Bottom of the lowest band, from local energies, in a tetragonal lattice with space group P4₂/nbc

A particle in the infinite continuum has H = −∇² + V, where

V = 2.5 C₁ + 4 C₂
C₁ = cos 2x cos z − cos 2y cos z
C₂ = sin 2x cos y sin z + cos x sin 2y sin z

The coordinates are the phases bᵢ·r of the cell's reciprocal basis, so ∇² = ∂x² + ∂y² + 0.75∂z², with energies in units of ħ²b₁²/2m. Reciprocal vectors G = (h, j, l) have integer entries, and |G|² = h² + j² + 0.75l². Bound the least energy E₀, which is measured from V's mean.

Bounds and percentage ranges are rounded outwards (lower limits down, upper ones up). Percentages come from the printed numbers.

Term by term V ≥ −(2.5×2 + 4×2) = −13, and subdividing the cell proves V ≥ v = −6.16. To improve on E₀ ≥ −6.16, write H = (∇ + ∇S)†·(∇ + ∇S) + ε, with S real and periodic. Here ε = V + ∇²S − |∇S|² is the local energy of exp(−S). The first term is nonnegative and annihilates exp(−S), so min ε ≤ E₀ ≤ max ε (Barta).

Build S from C₁ and C₂. Each symmetrized wave C below has −∇²C = tC, so its coefficient in ∇Cᵢ·∇Cⱼ is that in CᵢCⱼ times (tᵢ + tⱼ − t)/2.

wave | t | size at most
C₁ | 4.75 | 2
C₂ | 5.75 | 2
C₃ = sin x sin y | 2 | 1
C₄ = cos 2z | 3 | 1
C₅ = cos 2x + cos 2y | 4 | 2
C₆ = sin x sin y cos 2z | 5 | 1
C₇ = cos 2x cos 2z + cos 2y cos 2z | 7 | 2
C₈ = cos 2x cos 2y | 8 | 1
C₉ = sin 2x cos y sin 2z − cos x sin 2y sin 2z | 8 | 2
C₁₀ = sin 3x sin y + sin x sin 3y | 10 | 2
C₁₁ = cos 2x cos 2y cos 2z | 11 | 1
C₁₂ = sin 3x sin y cos 2z + sin x sin 3y cos 2z | 13 | 2
C₁₃ = cos 4x + cos 4y | 16 | 2
C₁₄ = cos 3x sin 2y sin 2z − sin 2x cos 3y sin 2z | 16 | 2
C₁₅ = sin 3x sin 3y | 18 | 1
C₁₆ = cos 4x cos 2z + cos 4y cos 2z | 19 | 2
C₁₇ = cos 4x cos 2y + cos 2x cos 4y | 20 | 2
C₁₈ = sin 4x cos y sin 2z − cos x sin 4y sin 2z | 20 | 2
C₁₉ = sin 3x sin 3y cos 2z | 21 | 1
C₂₀ = cos 4x cos 2y cos 2z + cos 2x cos 4y cos 2z | 23 | 2

C₁² = 1/2 + (1/2) C₄ − C₈ − C₁₁ + (1/4) C₁₃ + (1/4) C₁₆, so |∇C₁|² = 19/8 + (13/8) C₄ − (3/4) C₈ + (3/4) C₁₁ − (13/16) C₁₃ − (19/16) C₁₆
C₁C₂ = −(1/4) C₉ + (1/4) C₁₄ + (1/4) C₁₈, so ∇C₁·∇C₂ = −(5/16) C₉ − (11/16) C₁₄ − (19/16) C₁₈
C₂² = 1/4 + (1/4) C₃ − (1/4) C₄ + (1/8) C₅ − (1/4) C₆ − (1/8) C₇ + (1/4) C₁₀ − (1/4) C₁₂ − (1/8) C₁₃ + (1/4) C₁₅ + (1/8) C₁₆ − (1/8) C₁₇ − (1/4) C₁₉ + (1/8) C₂₀, so |∇C₂|² = 23/16 + (19/16) C₃ − (17/16) C₄ + (15/32) C₅ − (13/16) C₆ − (9/32) C₇ + (3/16) C₁₀ + (3/16) C₁₂ + (9/32) C₁₃ − (13/16) C₁₅ − (15/32) C₁₆ + (17/32) C₁₇ + (19/16) C₁₉ − (23/32) C₂₀

For S = s₁C₁ + s₂C₂, ε has mean −2.375 s₁² − 1.4375 s₂², and its terms include C₁ times 2.5 − 4.75 s₁ and C₂ times 4 − 5.75 s₂.

The coefficients 10/19 and 16/23 would make ∇²S cancel V. Tuned for a term-by-term estimate, S = 0.34 C₁ + 0.42 C₂ gives
ε = −0.528125 + 0.885 C₁ + 1.585 C₂ − 0.209475 C₃ − 0.000425 C₄ − 0.0826875 C₅ + 0.143325 C₆ + 0.0496125 C₇ + 0.0867 C₈ + 0.08925 C₉ − 0.033075 C₁₀ − 0.0867 C₁₁ − 0.033075 C₁₂ + 0.0443125 C₁₃ + 0.19635 C₁₄ + 0.143325 C₁₅ + 0.2199625 C₁₆ − 0.0937125 C₁₇ + 0.33915 C₁₈ − 0.209475 C₁₉ + 0.1267875 C₂₀.
The waves add up to at most 8.436 in size, so E₀ ≥ −8.97, which is no better than v.

Tuned for the true minimum, S = 0.33 C₁ + 0.47 C₂ gives
ε = −0.57618125 + 0.9325 C₁ + 1.2975 C₂ − 0.26231875 C₃ + 0.05774375 C₄ − 0.103546875 C₅ + 0.17948125 C₆ + 0.062128125 C₇ + 0.081675 C₈ + 0.0969375 C₉ − 0.04141875 C₁₀ − 0.081675 C₁₁ − 0.04141875 C₁₂ + 0.026353125 C₁₃ + 0.2132625 C₁₄ + 0.17948125 C₁₅ + 0.232865625 C₁₆ − 0.117353125 C₁₇ + 0.3683625 C₁₈ − 0.26231875 C₁₉ + 0.158771875 C₂₀.
Subdivision proves −2.32 ≤ ε ≤ 2.0 everywhere.

Since min ε is concave in S, it can be maximized numerically, and then proved by subdivision. The listed waves join S in order of their terms' sizes in the last ε above. The shortfall is measured from the upper end of −1.282 ≤ E₀ ≤ −1.281, which Ritz's method and a Schur complement give in 522 fully symmetric functions (the ground state is positive, so it has that symmetry).

waves in S | rounded coefficients of C₁, C₂ | E₀ ≥ | relative shortfall | time
C₁ and C₂ | 0.33, 0.47 | −2.32 | 81% | 0.6 s
+ C₁₆, C₁₈ | 0.32, 0.50 | −2.23 | 74% | 2.4 s
+ C₃, C₁₄, C₂₀ | 0.39, 0.56 | −1.94 | 51% | 0.6 s
+ C₅, C₆, C₉, C₁₇, C₁₉ | 0.41, 0.58 | −1.71 | 33% | 0.7 s
+ C₄, C₇, C₈, C₁₀, C₁₁, C₁₂, C₁₃, C₁₅ | 0.43, 0.61 | −1.53 | 19% | 0.99 s
+ 20 more from the previous row's ε | 0.46, 0.65 | −1.40 | 9.3% | 2.9 s

Add one wave to C₁ and C₂ and optimize again, for six of the 18 others. C₁₆ with a rounded coefficient of 0.0075 gives E₀ ≥ −2.23 (removing 8.7% of the shortfall) and C₂₀ with 0.010 gives −2.16 (15%). C₃, C₁₄, C₁₈ and C₁₉ each remove little or nothing.

Second-order perturbation theory gives −2.5²×(1/2)/4.75 − 4²×(1/4)/5.75 ≈ −1.3535, which is provably too low, by 5.5% to 5.7% of |E₀|.